# Turning a rounded numerical certificate into a proof: one C–N π bond and two lone pairs of the singlet [C]=NCl

The singlet CClN (SMILES [C]=NCl). Bond lengths in Å: C–N 1.16. We keep 6 electrons in 4 atom-centred combinations of RHF/cc-pVDZ orbitals, and freeze the other 24. They are 1 = p(C), 2 = p(N), 3 = p(Cl), 4 = sp(C). Only the Coulomb integrals (pp|qq) and the larger exchange integrals (pq|pq) are kept, and the mean field of the others is included in h. Off-diagonal elements of h that are smaller than 30 millihartree are dropped.

H = Σ h_pq E_pq + ½ Σ (pq|rs) (E_pq E_rs − δ_qr E_ps), where E_pq = a†_p↑ a_q↑ + a†_p↓ a_q↓. It is defined by these rounded integrals, in units of 5 millihartree, with h_pq = h_qp and (pq|rs) = (qp|rs) = (rs|pq). Any others are zero.
h11 = −419, h22 = −454, h33 = −381, h44 = −446, h12 = −39, h23 = −18
(11|11) = 127, (11|22) = 76, (11|33) = 36, (11|44) = 112, (22|22) = 149, (22|33) = 58, (22|44) = 62, (33|33) = 109, (33|44) = 32, (44|44) = 127
(14|14) = 18

Proved bounds are rounded outwards, and the gaps between them come from the printed numbers. Means, estimates and other approximate numbers below are rounded one at a time, so a list of them can miss its exact total in the last digit, and one that shows as zero may just be small.

Let E be the lowest energy of 6 electrons with total spin 0. A numerical solver can find a sum of squares that nearly equals H − L, but its output is inexact, so it proves nothing as it stands. The aim is to repair it while giving up as little of L as possible. We keep very few digits here, so that the cost of each step shows.

## A trial state

H is small enough to diagonalize numerically, so we use the ground state and its energy to choose a short trial state, allowing up to nine configurations and 30 determinants in all. For an upper bound, mix these configurations, where |↑↓22⟩ means a†_1↑ a†_2↓ a†_3↑ a†_3↓ a†_4↑ a†_4↓ acting on the vacuum, and so on:
φ1 = |↑↓22⟩ − |↓↑22⟩
φ2 = |0222⟩
φ3 = |2022⟩
φ4 = |↑2↓2⟩ − |↓2↑2⟩
φ5 = |2220⟩
φ6 = |2↑↓2⟩ − |2↓↑2⟩
The determinant |↑↓22⟩ has the energy −419 − 454 − 2·381 − 2·446 + 109 + 127 + 76 + 2·36 + 2·112 + 2·58 + 2·62 + 4·32 − 18 = −1569. By the Slater–Condon rules, the lower triangle of ⟨φi|H + 1569|φj⟩ is
φ1: 0
φ2: −78, 0
φ3: −78, 0, 124
φ4: 36, 0, 0, 134
φ5: 0, 18, 0, 0, 126
φ6: 0, 0, −36, 78, 0, 280
Take ψ = 83 φ1 + 100 φ2 + 35 φ3 − 13 φ4 − 9 φ5 + 5 φ6. Then ⟨ψ|H + 1569|ψ⟩ = −1689056 and ⟨ψ|ψ⟩ = 25472, so E ≤ −1569 − 1689056/25472 ≤ −1635.31.

## The solver's answer

Let e_pqrs = E_pq E_rs − δ_qr E_ps, n_p = E_pp and T_pq = E_pq + E_qp, with numbers in place of subscripts, as in e1123, let N count the electrons, and let S² be the square of their total spin. P_pp = a_p↓ a_p↑ and P_pq = a_q↓ a_p↑ + a_p↓ a_q↑ remove singlet pairs. R_pq = (√2 a_q↑ a_p↑, a_q↓ a_p↑ + a_q↑ a_p↓, √2 a_q↓ a_p↓) removes a triplet pair. Products of vectors are summed over their components. We give the solver a small penalty, refined over three runs, that favours using fewer operators. Here we let the solver use only the P and R and their adjoints. The solver says that H − L ≈ Σ G_XY X†Y + Z, with L = −1635.34, where
Z = (N − 6)(22 + 43.7 n1 + 12.6 n2 − 64.7 n3 + 30.8 n4 − 1.3 T12 − 5.9 T13 − 13.2 T23) + 30.4 S²
vanishes on the states in question. G should be positive semidefinite, which would make the first part a sum of squares. It has these blocks, shown by their lower triangles.

Block 1:
P11: 36.3
P22: 24.3, 16.3
P33: 0.7, 0.5, 0
P44: 3.2, 2.1, 0.1, 0.3
P12: −22.4, −15, −0.4, −2, 13.8
P13: 3.5, 2.4, 0.1, 0.3, −2.2, 0.3
P23: −3.8, −2.5, −0.1, −0.3, 2.3, −0.4, 0.4

Block 2:
P11†: 48.9
P22†: −24.3, 153.1
P33†: −0.7, −0.5, 283.9
P44†: 14.8, −2.1, −0.1, 110.7
P12†: 23.6, 16.3, 0.4, 2, 18.9
P13†: 2.4, −2.4, 5.9, −0.3, 8.8, 50.9
P23†: 3.8, 15.7, 13.3, 0.3, 0.6, 1, 77.4

Block 3:
P14†: 50.5
P24†: 0.6, 32.1
P34†: 3, 6.6, 55.7

Block 4:
R12†: 2.3
R13†: 6.6, 20.9
R23†: −3, 0.6, 47.5

Block 5:
R14†: 2.2
R24†: 0.6, 1.7
R34†: 3, 6.6, 25.4

## What is wrong with it

First, the identity isn't exact. To find the error ε = H − L − Z − Σ G X†Y, put everything in normal order, using
P_pr†P_qs = e_pqrs + e_psrq, halved for each P with two equal indices
R_pr†R_qs = e_pqrs − e_psrq
The adjoints of P and R give the same two-electron terms, along with one-electron terms and constants from their commutators. An operator and its adjoint have the same mean in a real state, so we count them together. For example, here are a few coefficients in H, less those in Z and in each block that has them:
e1122: 76 − 41.1 − 13.8 − 18.9 − 2.3 = −0.1
e1133: 36 + 36.2 − 0.3 − 50.9 − 20.9 = 0.1
e1223: −4.6 − 1.2 + 6 = 0.2
e1233: 2.6 + 0.8 − 2 − 1.2 = 0.2
e3333: 54.5 + 87.5 − 141.95 = 0.05
Altogether,
ε = −0.26 + 0.1 E11 − 0.8 E12 + 0.8 E13 + 0.2 E22 + 0.1 E44 + 0.2 e1112 − 0.1 e1122 + 0.1 e1133 + 0.2 e1223 + 0.2 e1233 + 0.2 e1244 + 0.1 e1331 − 0.2 e1333 − 0.2 e1344 + 0.1 e1441 + 0.1 e2332 + 0.05 e3333 + 0.1 e3443

Second, an optimal G has eigenvalues at zero, and rounding pushes some of them below it. The blocks' lowest eigenvalues, rounded down and checked exactly, are −0.106, 0.028, 30.378, 0.001 and −0.03.

## The crudest repair

The mean of each E is at most 2 in size, and that of each e at most 4. Adding up the sizes of the coefficients gives ε ≥ −0.26 − 2·2 − 4·1.85 = −11.66. A block whose lowest eigenvalue is −η is at least −η Σ X†X, and each X†X is at most its largest eigenvalue:
block 1: Σ X†X ≤ 1 + 1 + 1 + 1 + 2 + 2 + 2 = 10
block 5: Σ X†X ≤ 6 + 6 + 6 = 18
So E ≥ −1635.34 − 11.66 − 10·0.106 − 18·0.03 = −1648.6.

## Using the number of pairs

That allows every term of ε to be as bad as the limits of 2 and 4 permit, all at once, although its mean in ψ is only about 0.04. A better way is to treat ε like a Hamiltonian. For a fixed number of particles it is a constant plus a sum over pairs, with its one-particle part shared among each particle's partners. So it is at least that constant, plus the number of singlet pairs times the lowest singlet eigenvalue of that two-particle matrix, and the same for triplets. Here the electrons form 6 singlet and 9 triplet pairs, and the 2 holes 1 and 0. With the eigenvalues rounded down,
by electrons, ε ≥ −0.26 − 6·0.191 − 9·0.094 = −2.252
by holes, ε ≥ −0.16 − 0.031 = −0.191

The same method applies to the sum of the terms −η Σ X†X, whose mean in ψ is about −0.59. By electrons, it is at least −0.54 − 6·0.176 + 9·0.012 = −1.488. By holes, it is at least −1.06 + 0.106 = −0.954. So E ≥ −1635.34 − 0.191 − 0.954 = −1636.485.

## Letting the pair blocks absorb the errors

An error only matters in the directions where G is nearly zero. Elsewhere G can absorb it for nothing. The blocks of P and R are themselves a two-particle matrix for electrons, and those of their adjoints are one for holes. So add ε, and the terms −η Σ X†X of all the other blocks, to one of these before taking its lowest eigenvalues.
With block 1, by electrons, the sum is at least −0.8 − 6·0.15 − 9·0.082 = −2.438.
With blocks 2, 3, 4 and 5, by holes, the sum is at least −1.22 + 0.713 = −0.507.
So E ≥ −1635.34 − 0.507 = −1635.847.
We try the remaining repairs only by holes.

## Raising only the cheap diagonal entries

Adding η to every diagonal entry of a block costs η times the mean of Σ X†X. It may be cheaper to raise only the entries that its negative directions need, and among those to prefer an X†X with a small mean in ψ.
In block 1 the means are about 0.05, 0.41, 0.98, 1.00, 1.10, 0.67 and 1.35. Adding 0.21 for P11, 0.11 for P22, 0.13 for P33, 0.1 for P44, 0.07 for P12, 0.12 for P13 and 0.06 for P23 makes it positive.
With these in place of the terms in η, the sum by holes is at least −1.21 + 0.771 = −0.439. So E ≥ −1635.34 − 0.439 = −1635.779.

## Writing out the squares instead

Another way to make a block positive is to write it as explicit squares. Complete the square on its largest diagonal entry, round the coefficients, and repeat until only rounding errors are left. Squares are positive however they are rounded, and what is left of the block joins ε.
block 1: 36.3|P11 + 0.67 P22 + 0.02 P33 + 0.09 P44 − 0.62 P12 + 0.1 P13 − 0.1 P23|²
With no terms in η, the sum by holes is then at least −0.52306 + 0.514 = −0.00906. So E ≥ −1635.34 − 0.00906 = −1635.34906.

## What each repair costs

| repair | loss from L, in millihartree |
| --- | --- |
| adding up the sizes | 66.3 |
| counting pairs | 5.72 |
| absorbing the errors | 2.54 |
| raising only the cheap entries | 2.19 |
| writing out the squares | 0.0453 |

## Result

So, rounding outwards, −1635.35 ≤ E ≤ −1635.31 is proved for this Hamiltonian. The window is 0.04 wide (about 0.20 millihartree). Diagonalizing in floating point gives E ≈ −1635.32, which isn't part of the proof.

# The same method for one N–N σ bond and one lone pair of the cation CN[NH3+]

The cation CH₇N₂⁺ (SMILES CN[NH3+], with its heavy atoms numbered from the left). Bond lengths in Å: N2–N3 1.44. We keep 4 electrons in 3 localized RHF/6-31G* orbitals, and freeze the other 22. Filled in the mean field: 1 = σ(N2–N3), 2 = sp(N2). Empty: 3 = σ*(N2–N3).

H = Σ h_pq E_pq + ½ Σ (pq|rs) (E_pq E_rs − δ_qr E_ps), where E_pq = a†_p↑ a_q↑ + a†_p↓ a_q↓. It is defined by these rounded integrals, in millihartree, with h_pq = h_qp and (pq|rs) = (qp|rs) = (rs|pq). Any others are zero.
h11 = −2839, h22 = −2417, h33 = −2012, h12 = −149, h13 = −217, h23 = −78
(11|11) = 755, (11|22) = 490, (11|33) = 685, (22|22) = 735, (22|33) = 560, (33|33) = 703
(12|12) = 26, (13|13) = 183, (23|23) = 40
(11|12) = 19, (11|13) = −30, (11|23) = 38, (22|12) = 29, (22|13) = 137, (22|23) = 13, (33|12) = 15, (33|13) = 36, (33|23) = 25
(12|13) = 11, (12|23) = 27, (13|23) = −5

Let E be the lowest energy of 4 electrons with total spin 0.

## A trial state

H is small enough to diagonalize numerically, so we use the ground state and its energy to choose a short trial state, allowing up to nine configurations and 30 determinants in all. For an upper bound, mix these configurations, where |↑↓2⟩ means a†_1↑ a†_2↓ a†_3↑ a†_3↓ acting on the vacuum, and so on:
φ1 = |220⟩
φ2 = |022⟩
φ3 = |202⟩
φ4 = |↑↓2⟩ − |↓↑2⟩
The determinant |220⟩ has the energy −2·2839 − 2·2417 + 755 + 735 + 4·490 − 2·26 = −7114. By the Slater–Condon rules, the lower triangle of ⟨φi|H + 7114|φj⟩ is
φ1: 0
φ2: 183, 1854
φ3: 40, 26, 1244
φ4: 10, −170, −190, 2640
Take ψ = 100 φ1 − 10 φ2 − 3 φ3 − φ4. Then ⟨ψ|H + 7114|ψ⟩ = −195744 and ⟨ψ|ψ⟩ = 10111, so E ≤ −7114 − 195744/10111 ≤ −7133.3.

## The solver's answer

S_pq = ½ a_p† σ a_q, with σ the Pauli matrices, is a spin vector. Here we let the solver use only one-electron operators and the adjoints of the P and R. The solver says that H − L ≈ Σ G_XY X†Y + Z, with L = −7133.5, where
Z = (N − 4)(−1400 + 354 n1 + 270 n2 + 384 n3 + 27 T12 + 34 T13 + 22 T23) + 45 S²
vanishes on the states in question. G should be positive semidefinite, which would make the first part a sum of squares. It has these blocks, shown by their lower triangles.

Block 1:
P11†: 126
P22†: 181, 262
P33†: 18, 26, 3
P12†: −1, −2, 0, 0
P13†: −9, −12, −1, 0, 1
P23†: −2, −3, 0, 0, 0, 0

Block 2:
R12†: 0
R13†: 6, 189
R23†: 1, 16, 1

Block 3:
n1: 2
E12: −4, 10
E13: −17, 8, 520
E21: 12, −34, −22, 113
n2: −2, 4, 14, −12, 2
E23: −3, 7, 27, −22, 2, 123
E31: −2, 1, 51, −2, 1, 1, 5
E32: 0, 0, −6, −1, 0, 4, −1, 0
n3: 0, 1, −5, −2, 0, 1, −1, 0, 0

Block 4:
S11: 10
S12: 3, 17
S13: 55, −22, 437
S21: 16, 58, −47, 203
S22: −3, −3, −12, −13, 1
S23: −12, −50, 50, −172, 11, 146
S31: −6, 2, −42, 3, 1, −3, 4
S32: 1, 1, 4, 5, −1, −4, 0, 0
S33: −1, 2, −13, 5, 0, −4, 1, 0, 0

## What is wrong with it

First, the identity isn't exact. To find the error ε = H − L − Z − Σ G X†Y, put everything in normal order, using
P_pr†P_qs = e_pqrs + e_psrq, halved for each P with two equal indices
R_pr†R_qs = e_pqrs − e_psrq
E_qp†E_rs = e_pqrs + δ_qr E_ps
S_qp†S_rs = ¾ δ_qr E_ps − ¼ e_pqrs − ½ e_psrq
For example, here are a few coefficients in H, less those in Z and in each block that has them:
e1123: 76 − 44 − 12 + 6 − 24.5 = 1.5
e1133: 685 − 715.5 − 1 − 189 + 220 = −0.5
e1322: 274 − 68 + 2 − 30 − 176.5 = 1.5
e1331: 183 + 45 − 1 + 189 − 525 + 109.25 = 0.25
e2332: 40 + 45 + 1 − 123 + 36.5 = −0.5
Altogether,
ε = 0.5 + 0.5 E11 + 3 E12 − 2 E13 − 1.25 E22 + 2.5 E23 − 0.25 e1111 − 1.5 e1112 + 1.5 e1113 + e1122 + 1.5 e1123 − 0.5 e1133 + 0.5 e1213 − 0.5 e1223 + 1.5 e1231 − 1.5 e1232 − 0.5 e1233 + 1.5 e1322 + 1.5 e1323 + 0.25 e1331 + 2 e1332 − e2222 − e2223 + 0.5 e2233 − 0.5 e2332 − 2 e2333 − 0.25 e3333

Second, an optimal G has eigenvalues at zero, and rounding pushes some of them below it. The blocks' lowest eigenvalues, rounded down and checked exactly, are −0.32, −0.77, −1.05 and −1.53.

## The crudest repair

Adding up the sizes of the coefficients gives ε ≥ 0.5 − 2·9.25 − 4·21.25 = −103. A block whose lowest eigenvalue is −η is at least −η Σ X†X, and each X†X is at most its largest eigenvalue:
block 1: Σ X†X ≤ 1 + 1 + 1 + 2 + 2 + 2 = 9
block 2: Σ X†X ≤ 6 + 6 + 6 = 18
block 3: Σ X†X ≤ 4 + 2 + 2 + 2 + 4 + 2 + 2 + 2 + 4 = 24
block 4: Σ X†X ≤ 0.75 + 1.5 + 1.5 + 1.5 + 0.75 + 1.5 + 1.5 + 1.5 + 0.75 = 11.25
So E ≥ −7133.5 − 103 − 9·0.32 − 18·0.77 − 24·1.05 − 11.25·1.53 = −7295.6525.

## Using the number of pairs

That allows every term of ε to be as bad as the limits of 2 and 4 permit, all at once, although its mean in ψ is only about 0.5. A better way is to treat ε like a Hamiltonian. Here the electrons form 3 singlet and 3 triplet pairs, and the 2 holes 1 and 0. With the eigenvalues rounded down,
by electrons, ε ≥ 0.5 − 3·3.8 − 3·0.96 = −13.78
by holes, ε ≥ 0.5 − 4.32 = −3.82

The same method applies to the sum of the terms −η Σ X†X, whose mean in ψ is about −17.5. By electrons, it is at least −16.74 − 3·1.12 + 3·0.65 = −18.15. By holes, it is at least −12.6 − 5.23 = −17.83. So E ≥ −7133.5 − 3.82 − 17.83 = −7155.15.

## Letting the pair blocks absorb the errors

The blocks of P and R are themselves a two-particle matrix for electrons, and those of their adjoints are one for holes. So add ε, and the terms −η Σ X†X of all the other blocks, to one of these before taking its lowest eigenvalues.
With blocks 1 and 2, by holes, the sum is at least −12.1 − 7.84 = −19.94.
So E ≥ −7133.5 − 19.94 = −7153.44.

## Raising only the cheap diagonal entries

In block 3 the means are about 3.96, 0.02, 0.02, 0.00, 4.00, 0.00, 1.98, 1.98 and 0.04. Adding 0.4 for n1, 0.9 for E12, 0.3 for n2, 1.6 for E31, 0.6 for E32 and 2.5 for n3 makes it positive.
In block 4 the means are about 0.00, 0.01, 0.01, 0.00, 0.00, 0.00, 1.48, 1.48 and 0.00. Adding 0.4 for S11, 2.4 for S12, 1.1 for S22, 2.9 for S23, 1 for S31, 0.7 for S32 and 1.9 for S33 makes it positive.
With these in place of the terms in η, the sum by holes is at least −12.3 − 5.6 = −17.9. So E ≥ −7133.5 − 17.9 = −7151.4.

## Writing out the squares instead

block 3: 520|E13 − 0.03 n1 + 0.02 E12 − 0.04 E21 + 0.03 n2 + 0.05 E23 + 0.1 E31 − 0.01 E32 − 0.01 n3|² + 122|E23 − 0.02 n1 + 0.05 E12 − 0.17 E21 + 0.01 n2 − 0.01 E31 + 0.04 E32 + 0.01 n3|² + 109|E21 + 0.1 n1 − 0.3 E12 − 0.1 n2 − 0.02 n3|²
block 4: 437|S13 + 0.13 S11 − 0.05 S12 − 0.11 S21 − 0.03 S22 + 0.11 S23 − 0.1 S31 + 0.01 S32 − 0.03 S33|² + 198|S21 + 0.11 S11 + 0.28 S12 − 0.07 S22 − 0.84 S23 − 0.01 S31 + 0.03 S32 + 0.02 S33|²
With no terms in η, the sum by holes is then at least 0.1176 − 14.13 = −14.0124. So E ≥ −7133.5 − 14.0124 = −7147.5124.

## What each repair costs

| repair | loss from L, in millihartree |
| --- | --- |
| adding up the sizes | 162 |
| counting pairs | 21.6 |
| absorbing the errors | 19.9 |
| raising only the cheap entries | 17.9 |
| writing out the squares | 14.0 |

## Result

So, rounding outwards, −7147.6 ≤ E ≤ −7133.3 is proved for this Hamiltonian. The window is 14.3 millihartree wide. Diagonalizing in floating point gives E ≈ −7133.4, which isn't part of the proof.

# The same method for one N–N σ bond and one lone pair of the cation CN[NH3+] with its N2–N3 bond stretched to 2.30 Å

The cation CH₇N₂⁺ (SMILES CN[NH3+], with its heavy atoms numbered from the left), with its N2–N3 bond stretched from 1.44 to 2.30 Å. We keep 4 electrons in 3 localized RHF/6-31G* orbitals, and freeze the other 22. Filled in the mean field: 1 = σ(N2–N3), 2 = sp(N2). Empty: 3 = σ*(N2–N3).

H = Σ h_pq E_pq + ½ Σ (pq|rs) (E_pq E_rs − δ_qr E_ps), where E_pq = a†_p↑ a_q↑ + a†_p↓ a_q↓. It is defined by these rounded integrals, in millihartree, with h_pq = h_qp and (pq|rs) = (qp|rs) = (rs|pq). Any others are zero.
h11 = −2007, h22 = −2277, h33 = −1945, h12 = −71, h13 = −86, h23 = −73
(11|11) = 635, (11|22) = 319, (11|33) = 385, (22|22) = 797, (22|33) = 602, (33|33) = 626
(12|12) = 10, (13|13) = 98, (23|23) = 67
(11|12) = 12, (11|13) = −119, (11|23) = 34, (22|12) = −3, (22|13) = 115, (22|23) = 4, (33|12) = 3, (33|13) = 89, (33|23) = 15
(12|23) = 24, (13|23) = −4

Let E be the lowest energy of 4 electrons with total spin 0.

## A trial state

H is small enough to diagonalize numerically, so we use the ground state and its energy to choose a short trial state, allowing up to nine configurations and 30 determinants in all. For an upper bound, mix these configurations, where |↑2↓⟩ means a†_1↑ a†_2↑ a†_2↓ a†_3↓ acting on the vacuum, and so on:
φ1 = |220⟩
φ2 = |022⟩
φ3 = |202⟩
φ4 = |↑2↓⟩ − |↓2↑⟩
φ5 = |↑↓2⟩ − |↓↑2⟩
The determinant |220⟩ has the energy −2·2007 − 2·2277 + 635 + 797 + 4·319 − 2·10 = −5880. By the Slater–Condon rules, the lower triangle of ⟨φi|H + 5880|φj⟩ is
φ1: 0
φ2: 98, 1133
φ3: 67, 10, 581
φ4: 2, 418, −48, 838
φ5: 8, −128, −98, 40, 940
Take ψ = 50 φ1 − 5 φ2 − 6 φ3 + 2 φ4 − 2 φ5. Then ⟨ψ|H + 5880|ψ⟩ = −45887 and ⟨ψ|ψ⟩ = 2577, so E ≤ −5880 − 45887/2577 ≤ −5897.8.

## The solver's answer

Here we let the solver use only one-electron operators and the adjoints of the P and R. The solver says that H − L ≈ Σ G_XY X†Y + Z, with L = −5897.9, where
Z = (N − 4)(−1068 − 80 n1 + 397 n2 + 310 n3 − 10 T12 + 93 T13 + 7 T23) − S²
vanishes on the states in question. G should be positive semidefinite, which would make the first part a sum of squares. It has these blocks, shown by their lower triangles.

Block 1:
P11†: 796
P22†: 25, 7
P33†: 67, 3, 6
P12†: 19, 8, 3, 8
P13†: −198, 6, −14, 9, 72
P23†: 1, 2, 0, 2, 3, 0

Block 2:
R12†: 1
R13†: 11, 104
R23†: 2, 22, 5

Block 3:
n1: 1
E12: −1, 2
E13: −7, 3, 137
E21: 1, −2, −4, 2
n2: 0, 1, 1, −1, 0
E23: 3, −9, 23, 6, −4, 125
E31: −1, 1, 13, −1, 0, −2, 1
E32: 1, −1, −2, 1, −1, 13, −1, 1
n3: 0, 0, 6, 0, 0, 1, 1, 0, 0

Block 4:
S11: 2
S12: −3, 8
S13: 9, −11, 41
S21: −1, 7, −3, 8
S22: −3, 2, −12, 0, 4
S23: 7, −39, 23, −42, 1, 216
S31: −1, 0, −3, −1, 1, 6, 0
S32: −1, 4, −2, 5, 0, −25, −1, 3
S33: −1, 2, −5, 2, 1, −10, 0, 1, 1

## What is wrong with it

First, the identity isn't exact.
For example, here are a few coefficients in H, less those in Z and in each block that has them:
e1123: 68 − 14 − 18 − 22 − 8 − 9 = −3
e1221: 10 − 1 − 8 + 1 − 4 + 1 = −1
e1322: 230 − 186 − 4 + 4 − 2 − 43.5 = −1.5
e1332: −8 − 6 + 44 − 44 + 15 = 1
e2332: 67 − 1 + 5 − 126 + 55.75 = 0.75
Altogether,
ε = −3.1 + 1.25 E11 + 2 E12 + 3.5 E13 + 1.5 E22 − 0.5 E23 + 3.25 E33 − 0.75 e1111 − e1122 − 3 e1123 − 1.5 e1133 − 0.5 e1212 − 0.5 e1213 − e1221 + e1222 + e1232 + 0.5 e1313 − 1.5 e1322 + 0.25 e1331 + e1332 − 1.5 e1333 + 0.25 e2222 + 1.5 e2223 − 0.5 e2233 + 0.5 e2323 + 0.75 e2332 + 0.5 e2333

Second, an optimal G has eigenvalues at zero, and rounding pushes some of them below it. The blocks' lowest eigenvalues, rounded down and checked exactly, are −0.72, −0.32, −1.43 and −1.27.

## The crudest repair

Adding up the sizes of the coefficients gives ε ≥ −3.1 − 2·12 − 4·19 = −103.1. A block whose lowest eigenvalue is −η is at least −η Σ X†X, and each X†X is at most its largest eigenvalue:
block 1: Σ X†X ≤ 1 + 1 + 1 + 2 + 2 + 2 = 9
block 2: Σ X†X ≤ 6 + 6 + 6 = 18
block 3: Σ X†X ≤ 4 + 2 + 2 + 2 + 4 + 2 + 2 + 2 + 4 = 24
block 4: Σ X†X ≤ 0.75 + 1.5 + 1.5 + 1.5 + 0.75 + 1.5 + 1.5 + 1.5 + 0.75 = 11.25
So E ≥ −5897.9 − 103.1 − 9·0.72 − 18·0.32 − 24·1.43 − 11.25·1.27 = −6061.8475.

## Using the number of pairs

That allows every term of ε to be as bad as the limits of 2 and 4 permit, all at once, although its mean in ψ is only about −0.7. A better way is to treat ε like a Hamiltonian. Here the electrons form 3 singlet and 3 triplet pairs, and the 2 holes 1 and 0. With the eigenvalues rounded down,
by electrons, ε ≥ −3.1 − 3·3.05 − 3·1.36 = −16.33
by holes, ε ≥ −4.1 − 2.74 = −6.84

The same method applies to the sum of the terms −η Σ X†X, whose mean in ψ is about −21.7. By electrons, it is at least −12.24 − 3·4.44 + 3·0.81 = −23.13. By holes, it is at least −17.16 − 5.25 = −22.41. So E ≥ −5897.9 − 6.84 − 22.41 = −5927.15.

## Letting the pair blocks absorb the errors

The blocks of P and R are themselves a two-particle matrix for electrons, and those of their adjoints are one for holes. So add ε, and the terms −η Σ X†X of all the other blocks, to one of these before taking its lowest eigenvalues.
With blocks 1 and 2, by holes, the sum is at least −21.26 − 7.2 = −28.46.
So E ≥ −5897.9 − 28.46 = −5926.36.

## Raising only the cheap diagonal entries

In block 3 the means are about 3.94, 0.03, 0.03, 0.03, 3.93, 0.03, 1.95, 1.94 and 0.11. Adding 0.1 for n1, 4.7 for E12, 4 for E21, 1.2 for n2, 1.2 for E31, 2.2 for E32 and 0.9 for n3 makes it positive.
In block 4 the means are about 0.00, 0.02, 0.02, 0.02, 0.00, 0.02, 1.46, 1.46 and 0.00. Adding 2.6 for S11, 1.4 for S12, 2.3 for S21, 0.9 for S22, 1.1 for S31, 0.3 for S32 and 0.8 for S33 makes it positive.
With these in place of the terms in η, the sum by holes is at least −12.9 − 11.93 = −24.83. So E ≥ −5897.9 − 24.83 = −5922.73.

## Writing out the squares instead

block 3: 137|E13 − 0.05 n1 + 0.02 E12 − 0.03 E21 + 0.01 n2 + 0.17 E23 + 0.09 E31 − 0.01 E32 + 0.04 n3|² + 121|E23 + 0.03 n1 − 0.08 E12 + 0.06 E21 − 0.03 n2 − 0.03 E31 + 0.11 E32|²
block 4: 216|S23 + 0.03 S11 − 0.18 S12 + 0.11 S13 − 0.19 S21 + 0.03 S31 − 0.12 S32 − 0.05 S33|² + 38.4|S13 + 0.22 S11 − 0.18 S12 + 0.04 S21 − 0.31 S22 − 0.1 S31 + 0.02 S32 − 0.1 S33|²
With no terms in η, the sum by holes is then at least −0.1 − 2.85 = −2.95. So E ≥ −5897.9 − 2.95 = −5900.85.

## What each repair costs

| repair | loss from L, in millihartree |
| --- | --- |
| adding up the sizes | 164 |
| counting pairs | 29.3 |
| absorbing the errors | 28.5 |
| raising only the cheap entries | 24.8 |
| writing out the squares | 2.95 |

## Result

So, rounding outwards, −5900.9 ≤ E ≤ −5897.8 is proved for this Hamiltonian. The window is 3.1 millihartree wide. Diagonalizing in floating point gives E ≈ −5897.9, which isn't part of the proof.

# The same method for one empty orbital and two lone pairs of the cation CN[NH3+] with its N2–N3 bond stretched to 3.30 Å

The cation CH₇N₂⁺ (SMILES CN[NH3+], with its heavy atoms numbered from the left), with its N2–N3 bond stretched from 1.44 to 3.30 Å. We keep 4 electrons in 3 localized RHF/6-31G* orbitals, and freeze the other 22. Filled in the mean field: 1 = sp(N3), 2 = sp(N2). Empty: 3 = p(N2).

H = Σ h_pq E_pq + ½ Σ (pq|rs) (E_pq E_rs − δ_qr E_ps), where E_pq = a†_p↑ a_q↑ + a†_p↓ a_q↓. It is defined by these rounded integrals, in millihartree, with h_pq = h_qp and (pq|rs) = (qp|rs) = (rs|pq). Any others are zero.
h11 = −1691, h22 = −2122, h33 = −1794, h12 = −7, h13 = 20, h23 = 33
(11|11) = 691, (11|22) = 197, (11|33) = 194, (22|22) = 805, (22|33) = 641, (33|33) = 682
(12|12) = 1, (13|13) = 12, (23|23) = 79
(11|12) = 1, (11|13) = 60, (11|23) = −16, (22|12) = −6, (22|13) = −44, (22|23) = −1, (33|12) = −4, (33|13) = −47, (33|23) = −3
(12|23) = −8, (13|23) = −2

Let E be the lowest energy of 4 electrons with total spin 0.

## A trial state

H is small enough to diagonalize numerically, so we use the ground state and its energy to choose a short trial state, allowing up to nine configurations and 30 determinants in all. For an upper bound, mix these configurations, where |220⟩ means a†_1↑ a†_1↓ a†_2↑ a†_2↓ acting on the vacuum, and so on:
φ1 = |220⟩
φ2 = |202⟩
The determinant |220⟩ has the energy −2·1691 − 2·2122 + 691 + 805 + 4·197 − 2·1 = −5344. By the Slater–Condon rules, the lower triangle of ⟨φi|H + 5344|φj⟩ is
φ1: 0
φ2: 79, 499
Take ψ = 20 φ1 − 3 φ2. Then ⟨ψ|H + 5344|ψ⟩ = −4989 and ⟨ψ|ψ⟩ = 409, so E ≤ −5344 − 4989/409 ≤ −5356.1.

## The solver's answer

Here we let the solver use only one-electron operators and the adjoints of the P and R. The solver says that H − L ≈ Σ G_XY X†Y + Z, with L = −5356.4, where
Z = (N − 4)(−1108 − 112 n1 + 397 n2 + 335 n3 + 3 T12 − 40 T13 − 3 T23) − 8 S²
vanishes on the states in question. G should be positive semidefinite, which would make the first part a sum of squares. It has these blocks, shown by their lower triangles.

Block 1:
P11†: 903
P22†: 17, 0
P33†: 11, 0, 0
P12†: −4, 0, 0, 0
P13†: 95, 2, 1, 0, 10

Block 2:
n1: 0
E12: 0, 38
E13: 1, 7, 15
E21: 0, −2, 0, 0
n2: 0, 0, −1, 0, 0
E23: 1, −50, 1, 2, −1, 116
E31: 0, 1, 0, 0, 0, −1, 0
E32: 0, −8, 0, 0, 0, 18, 0, 3
n3: 0, −2, −1, 0, 0, 2, 0, 0, 0

Block 3:
S11: 0
S12: −3, 183
S13: −6, 26, 88
S21: 0, 9, 1, 0
S22: 0, 11, 2, 1, 1
S23: 0, −53, 9, −3, −5, 186
S31: 0, −1, −1, 0, 0, 2, 0
S32: 0, 9, 0, 0, 1, −29, 0, 4
S33: −1, 2, 9, 0, 0, 3, 0, 0, 1

## What is wrong with it

First, the identity isn't exact.
For example, here are a few coefficients in H, less those in Z and in each block that has them:
e1113: 120 + 80 − 190 − 2 − 9 = −1
e1212: 1 − 17 + 4 + 13.5 = 1.5
e1221: 1 − 8 − 38 + 45.75 = 0.75
e1333: −94 + 80 − 2 + 2 + 13.5 = −0.5
e2333: −6 + 6 − 4 + 4.5 = 0.5
Altogether,
ε = 1.4 − E12 − 0.5 E13 + E22 + 4.5 E23 − 2.25 E33 − 0.5 e1112 − e1113 − 0.5 e1122 − 2 e1123 + 0.5 e1133 + 1.5 e1212 − 2 e1213 + 0.75 e1221 + e1223 − e1231 + 0.5 e1232 − 0.5 e1313 + e1322 + e1323 + 0.5 e1332 − 0.5 e1333 + 0.25 e2222 − 0.5 e2323 − 0.5 e2332 + 0.5 e2333 + 0.75 e3333

Second, an optimal G has eigenvalues at zero, and rounding pushes some of them below it. The blocks' lowest eigenvalues, rounded down and checked exactly, are −0.5, −0.59 and −1.24.

## The crudest repair

Adding up the sizes of the coefficients gives ε ≥ 1.4 − 2·9.25 − 4·17.25 = −86.1. A block whose lowest eigenvalue is −η is at least −η Σ X†X, and each X†X is at most its largest eigenvalue:
block 1: Σ X†X ≤ 1 + 1 + 1 + 2 + 2 = 7
block 2: Σ X†X ≤ 4 + 2 + 2 + 2 + 4 + 2 + 2 + 2 + 4 = 24
block 3: Σ X†X ≤ 0.75 + 1.5 + 1.5 + 1.5 + 0.75 + 1.5 + 1.5 + 1.5 + 0.75 = 11.25
So E ≥ −5356.4 − 86.1 − 7·0.5 − 24·0.59 − 11.25·1.24 = −5474.11.

## Using the number of pairs

That allows every term of ε to be as bad as the limits of 2 and 4 permit, all at once, although its mean in ψ is only about 0.5. A better way is to treat ε like a Hamiltonian. Here the electrons form 3 singlet and 3 triplet pairs, and the 2 holes 1 and 0. With the eigenvalues rounded down,
by electrons, ε ≥ 1.4 − 3·3.1 − 3·1.05 = −11.05
by holes, ε ≥ 0.4 − 5.01 = −4.61

The same method applies to the sum of the terms −η Σ X†X, whose mean in ψ is about −11.3. By electrons, it is at least −3.5 − 3·2.53 − 3·0.58 = −12.83. By holes, it is at least −7.08 − 4.72 = −11.8. So E ≥ −5356.4 − 4.61 − 11.8 = −5372.81.

## Letting the pair blocks absorb the errors

The blocks of P and R are themselves a two-particle matrix for electrons, and those of their adjoints are one for holes. So add ε, and the terms −η Σ X†X of all the other blocks, to one of these before taking its lowest eigenvalues.
With block 1, by holes, the sum is at least −6.68 − 8.55 = −15.23.
So E ≥ −5356.4 − 15.23 = −5371.63.

## Raising only the cheap diagonal entries

In block 2 the means are about 4.00, 0.00, 0.00, 0.04, 3.91, 0.04, 1.96, 1.96 and 0.09. Adding 0.3 for n1, 1.8 for E21, 0.3 for n2, 0.3 for E31, 0.6 for E32 and 1 for n3 makes it positive.
In block 3 the means are about 0.00, 0.00, 0.00, 0.03, 0.00, 0.03, 1.47, 1.47 and 0.00. Adding 1.4 for S11, 2.6 for S21, 0.4 for S22, 0.4 for S31, 1.3 for S32 and 1.3 for S33 makes it positive.
With these in place of the terms in η, the sum by holes is at least −6 − 8.64 = −14.64. So E ≥ −5356.4 − 14.64 = −5371.04.

## Writing out the squares instead

block 2: 116|E23 + 0.01 n1 − 0.43 E12 + 0.01 E13 + 0.02 E21 − 0.01 n2 − 0.01 E31 + 0.16 E32 + 0.02 n3|² + 16.6|E12 + 0.03 n1 + 0.45 E13 − 0.06 E21 − 0.03 n2 + 0.03 E31 − 0.06 n3|² + 11.6|E13 + 0.07 n1 + 0.04 E21 − 0.07 n2 − 0.02 E31 − 0.02 E32 − 0.05 n3|²
block 3: 186|S23 − 0.28 S12 + 0.05 S13 − 0.02 S21 − 0.03 S22 + 0.01 S31 − 0.16 S32 + 0.02 S33|² + 168|S12 − 0.02 S11 + 0.17 S13 + 0.05 S21 + 0.06 S22 + 0.02 S33|² + 82.7|S13 − 0.07 S11 + 0.01 S22 − 0.01 S31 + 0.02 S32 + 0.1 S33|²
With no terms in η, the sum by holes is then at least −0.14064 − 5.38 = −5.52064. So E ≥ −5356.4 − 5.52064 = −5361.92064.

## What each repair costs

| repair | loss from L, in millihartree |
| --- | --- |
| adding up the sizes | 118 |
| counting pairs | 16.4 |
| absorbing the errors | 15.2 |
| raising only the cheap entries | 14.6 |
| writing out the squares | 5.52 |

## Result

So, rounding outwards, −5362.0 ≤ E ≤ −5356.1 is proved for this Hamiltonian. The window is 5.9 millihartree wide. Diagonalizing in floating point gives E ≈ −5356.4, which isn't part of the proof.